Adsorbed layer on the two-sublattice honeycomb lattice, with V₁, V₂, W, ε_A and ε_B

The infinite two-sublattice honeycomb lattice consists of the integer points (x, y) with x − y ≡ 1 (type A) or 2 (type B) mod 3, with metric R² = x² + xy + y². Each site has an occupation n = 0 or 1, and H = Σ V nᵢnⱼ + Σ W nᵢnⱼnₖ, counting each pair once, with couplings labelled by symmetry class. A particle also costs ε_A on type A and ε_B on type B. The particles model adatoms on the fcc (A) and hcp (B) hollows of a (111) face, ignoring any lower symmetry of the substrate. W acts on every image of the triangle (1,0), (2,0), (0,1) (3/2 per site).

class | R² | example | pairs per site
1 | 1 | (1,0) to (0,1), A–B | 3/2
2 | 3 | (1,0) to (0,2), A–A | 3/2

Bound the least energy per site E₀ at each coverage θ from 0 to 1, for (V₁, V₂, W, ε_A, ε_B) = (4, 1, −1, 0, 3), (10, 1, −1, 0, 7), (12, 2, 1, 7, 0), (20, 3, −1, 0, 2) and (10, 1, 2, 0, 1).

With spatial averages θ = ⟨n⟩, P = ⟨nᵢnⱼ⟩ and T = ⟨nᵢnⱼnₖ⟩, the energy per site is E = (3/2)V₁P₁ + (3/2)V₂P₂ + (3/2)WT + (1/2)ε_A θ_A + (1/2)ε_B θ_B. An inequality that holds in every state of a small cluster can be averaged over all the cluster's symmetry images. That makes it a linear constraint on these moments in any configuration, periodic or not. Below, a, b, c, … are the values on a cluster's sites, in order, and brackets give the classes of their pairs. Coexisting domains of two structures attain the chord between their points (θ, E). Kanamori's method proves a chord to be E₀ by writing E minus the chord as a sum of nonnegative terms. Overall θ = (θ_A + θ_B)/2.

For (4, 1, −1, 0, 3), E = (3/2)θ_B + 6P₁ + (3/2)P₂ − (3/2)T. A search of periodic cells suggests these structures, with moments (θ_A, θ_B, P₁, P₂, T):
I: the empty lattice; (0, 0, 0, 0, 0); θ = 0, E = 0
II: particles only at (1,0), with periods (3,0), (0,3) (6-site √3×√3 cell); (1/3, 0, 0, 0, 0); θ = 1/6, E = 0
III: particles only at (1,0), (0,2), with periods (3,0), (0,3) (6-site √3×√3 cell); (2/3, 0, 0, 1/3, 0); θ = 1/3, E = 1/2
IV: vacancies on type A and particles on type B; (0, 1, 0, 0, 0); θ = 1/2, E = 3/2
V: vacancies only at (1,0), (0,2), with periods (3,0), (0,3) (6-site √3×√3 cell); (1/3, 1, 1/3, 0, 1/3); θ = 2/3, E = 3
VI: vacancies only at (1,0), with periods (3,0), (0,3) (6-site √3×√3 cell); (2/3, 1, 2/3, 1/3, 2/3); θ = 5/6, E = 5
VII: the full lattice; (1, 1, 1, 1, 1); θ = 1, E = 15/2

On the triangle a (1,0), b (2,0), c (0,1) [types ABB; ab, ac in class 1; abc in T], ⟨ab(1−c) + ac(1−b)⟩ = 2P₁ − 2T, so L₁ = P₁ − T ≥ 0.
Chord I–II is exact, as E = (3/2)L₁ + (3/2)θ_B + (9/2)P₁ + (3/2)P₂ ≥ 0.
On the equilateral triangle a (1,0), b (−1,1), c (0,2) [types AAA; all pairs in class 2], the integer N = a+b+c has ⟨N⟩ = 3θ_A and ⟨N²⟩ = 3θ_A + 6P₂, so (N−1)(N−2) ≥ 0 gives L₂ = 1 − 3θ_A + 3P₂ ≥ 0.
Chord II–III is exact, as E − (3θ − 1/2) = (3/2)L₁ + (1/2)L₂ + (9/2)P₁ ≥ 0.
On (1,0), (0,1), (0,2) [types ABA; ab, bc in class 1; ac in 2], (a+b+c−1)(a+b+c−2) ≥ 0 gives L₃ = 1 − 2θ_A − θ_B + 2P₁ + P₂ ≥ 0.
Chord III–IV is exact, as E − (6θ − 3/2) = (3/2)L₁ + (3/2)L₃ + (3/2)P₁ ≥ 0.
On (1,0), (0,1) [types AB; in class 1], L₄ = ⟨(1−a)(1−b)⟩ = 1 − θ_A − θ_B + P₁ ≥ 0.
Chord IV–V is exact, as E − (9θ − 3) = (3/2)L₁ + (3/2)L₃ + (3/2)L₄ ≥ 0.
Chord V–VI is exact, as E − (12θ − 5) = (3/2)L₁ + (1/2)L₂ + (9/2)L₄ ≥ 0.
On (1,0), (0,2) [types AA; in class 2], L₅ = ⟨(1−a)(1−b)⟩ = 1 − 2θ_A + P₂ ≥ 0.
Chord VI–VII is exact, as E − (15θ − 15/2) = (3/2)L₁ + (9/2)L₄ + (3/2)L₅ + (3/2)(1 − θ_B) ≥ 0.

So at chemical potential μ the ground state has θ = 1/6 for 0 < μ < 3, θ = 1/3 for 3 < μ < 6, θ = 1/2 for 6 < μ < 9, θ = 2/3 for 9 < μ < 12 and θ = 5/6 for 12 < μ < 15. A linear program at fixed θ also bounds E₀, starting from the range that the one-site moments leave each term alone (Fréchet's inequalities). The table gives its bound at the θ of II, III, IV, V and VI as larger clusters are admitted, and the worst gap there, relative to the 15/16 by which IV beats a random arrangement with the same θ, which has E = 39/16.

θ | 1/6 | 1/3 | 1/2 | 2/3 | 5/6 | gap
each term alone (Fréchet) | 0 | 0 | 0 | 5/2 | 5 | 160%
plus L on ≤ 3 sites | 0 | 1/2 | 3/2 | 3 | 5 | 0

For (10, 1, −1, 0, 7), E = (7/2)θ_B + 15P₁ + (3/2)P₂ − (3/2)T. The candidates are:
I: θ = 0, E = 0
II: θ = 1/6, E = 0
III: θ = 1/3, E = 1/2
VIII: particles on type A and vacancies on type B; (1, 0, 0, 1, 0); θ = 1/2, E = 3/2
VII: θ = 1, E = 37/2

Chord I–II is exact, as E = (3/2)L₁ + (7/2)θ_B + (27/2)P₁ + (3/2)P₂ ≥ 0.
Chord II–III is exact, as E − (3θ − 1/2) = (3/2)L₁ + (1/2)L₂ + 2θ_B + (27/2)P₁ ≥ 0.
Chord III–VIII is exact, as E − (6θ − 3/2) = (3/2)L₁ + (3/2)L₅ + (1/2)θ_B + (27/2)P₁ ≥ 0.
Chord VIII–VII is exact, as E − (34θ − 31/2) = (3/2)L₁ + (27/2)L₄ + (3/2)L₅ + (1/2)(1 − θ_A) ≥ 0.
So θ = 1/6 for 0 < μ < 3, θ = 1/3 for 3 < μ < 6 and θ = 1/2 for 6 < μ < 34.

For (12, 2, 1, 7, 0), E = (7/2)θ_A + 18P₁ + 3P₂ + (3/2)T. The candidates are:
I: θ = 0, E = 0
IV: θ = 1/2, E = 0
V: θ = 2/3, E = 23/3
VI: θ = 5/6, E = 49/3
VII: θ = 1, E = 26

Chord I–IV is exact, as E = (7/2)θ_A + 18P₁ + 3P₂ + (3/2)T ≥ 0.
On the sites of L₁, L₆ = ⟨a(1−b)(1−c)⟩ = θ_A − 2P₁ + T ≥ 0.
Chord IV–V is exact, as E − (46θ − 23) = 21L₄ + (3/2)L₆ + 2(1 − θ_B) + 3P₂ ≥ 0.
Chord V–VI is exact, as E − (52θ − 27) = L₂ + 21L₄ + (3/2)L₆ + 5(1 − θ_B) ≥ 0.
Chord VI–VII is exact, as E − (58θ − 32) = 21L₄ + 3L₅ + (3/2)L₆ + 8(1 − θ_B) ≥ 0.
So θ = 1/2 for 0 < μ < 46, θ = 2/3 for 46 < μ < 52 and θ = 5/6 for 52 < μ < 58.

For (20, 3, −1, 0, 2), E = θ_B + 30P₁ + (9/2)P₂ − (3/2)T. The candidates are:
I: θ = 0, E = 0
II: θ = 1/6, E = 0
IV: θ = 1/2, E = 1
V: θ = 2/3, E = 21/2
VI: θ = 5/6, E = 43/2
VII: θ = 1, E = 34

Chord I–II is exact, as E = (3/2)L₁ + θ_B + (57/2)P₁ + (9/2)P₂ ≥ 0.
On the centred triangle a (1,0), b (−1,1), c (0,1), d (0,2) [types AABA; ac, bc, cd in 1; ab, ad, bd in 2], N = a+b+c+d has ⟨N⟩ = 3θ_A + θ_B and ⟨N²⟩ = 3θ_A + θ_B + 6P₁ + 6P₂, so (N−1)(N−2) ≥ 0 gives L₇ = 1 − 3θ_A − θ_B + 3P₁ + 3P₂ ≥ 0.
Chord II–IV is exact, as E − (3θ − 1/2) = (3/2)L₁ + (1/2)L₇ + 27P₁ + 3P₂ ≥ 0.
Chord IV–V is exact, as E − (57θ − 55/2) = (3/2)L₁ + 27L₄ + (1/2)L₇ + 3P₂ ≥ 0.
Chord V–VI is exact, as E − (66θ − 67/2) = (3/2)L₁ + (3/2)L₂ + (57/2)L₄ + (7/2)(1 − θ_B) ≥ 0.
Chord VI–VII is exact, as E − (75θ − 41) = (3/2)L₁ + (57/2)L₄ + (9/2)L₅ + 8(1 − θ_B) ≥ 0.
So θ = 1/6 for 0 < μ < 3, θ = 1/2 for 3 < μ < 57, θ = 2/3 for 57 < μ < 66 and θ = 5/6 for 66 < μ < 75.

For (10, 1, 2, 0, 1), E = (1/2)θ_B + 15P₁ + (3/2)P₂ + 3T. The candidates are:
I: θ = 0, E = 0
II: θ = 1/6, E = 0
IV: θ = 1/2, E = 1/2
IX: vacancies only where 4x − y ≡ 1, 4, 7, 14, 16 mod 21 (14-site √7×√7 cell); (3/7, 6/7, 2/7, 1/7, 1/7); θ = 9/14, E = 75/14
X: vacancies only at (1,0), (1,2), with periods (2,2), (−2,4) (8-site 2×2 cell); (3/4, 3/4, 1/2, 1/2, 1/4); θ = 3/4, E = 75/8
XI: vacancies only at (0,1), with periods (3,0), (0,3) (6-site √3×√3 cell); (1, 2/3, 2/3, 1, 1/3); θ = 5/6, E = 77/6
VII: θ = 1, E = 20

Chord I–II is exact, as E = (1/2)θ_B + 15P₁ + (3/2)P₂ + 3T ≥ 0.
Chord II–IV is exact, as E − ((3/2)θ − 1/4) = (1/4)L₇ + (57/4)P₁ + (3/4)P₂ + 3T ≥ 0.
On the centred triangle a (1,−1), b (1,0), c (2,0), d (0,1) [types BABB; ab, bc, bd in class 1; abc, abd, bcd in T], L₈ = ⟨abcd + b(1−a)(1−c)(1−d)⟩ = θ_A − 3P₁ + 3T ≥ 0.
Chord IV–IX is exact, as E − (34θ − 33/2) = (3/2)L₃ + 15L₄ + L₈ ≥ 0.
On the sites of L₇, N = a+b+c+d has ⟨N⟩ = 3θ_A + θ_B and ⟨N²⟩ = 3θ_A + θ_B + 6P₁ + 6P₂, so (N−2)(N−3) ≥ 0 gives L₉ = 3 − 6θ_A − 2θ_B + 3P₁ + 3P₂ ≥ 0.
Chord IX–X is exact, as E − ((75/2)θ − 75/4) = (69/4)L₄ + (3/4)L₆ + (3/4)L₈ + (1/2)L₉ ≥ 0.
Chord X–XI is exact, as E − ((83/2)θ − 87/4) = (81/4)L₄ + (3/2)L₅ + (9/4)L₆ + (1/4)L₈ ≥ 0.
Chord XI–VII is exact, as E − (43θ − 23) = 21L₄ + (3/2)L₅ + 3L₆ + (1/2)(1 − θ_A) ≥ 0.
So θ = 1/6 for 0 < μ < 3/2, θ = 1/2 for 3/2 < μ < 34, θ = 9/14 for 34 < μ < 75/2, θ = 3/4 for 75/2 < μ < 83/2 and θ = 5/6 for 83/2 < μ < 43.

The searches whose results were kept took 0.4 s.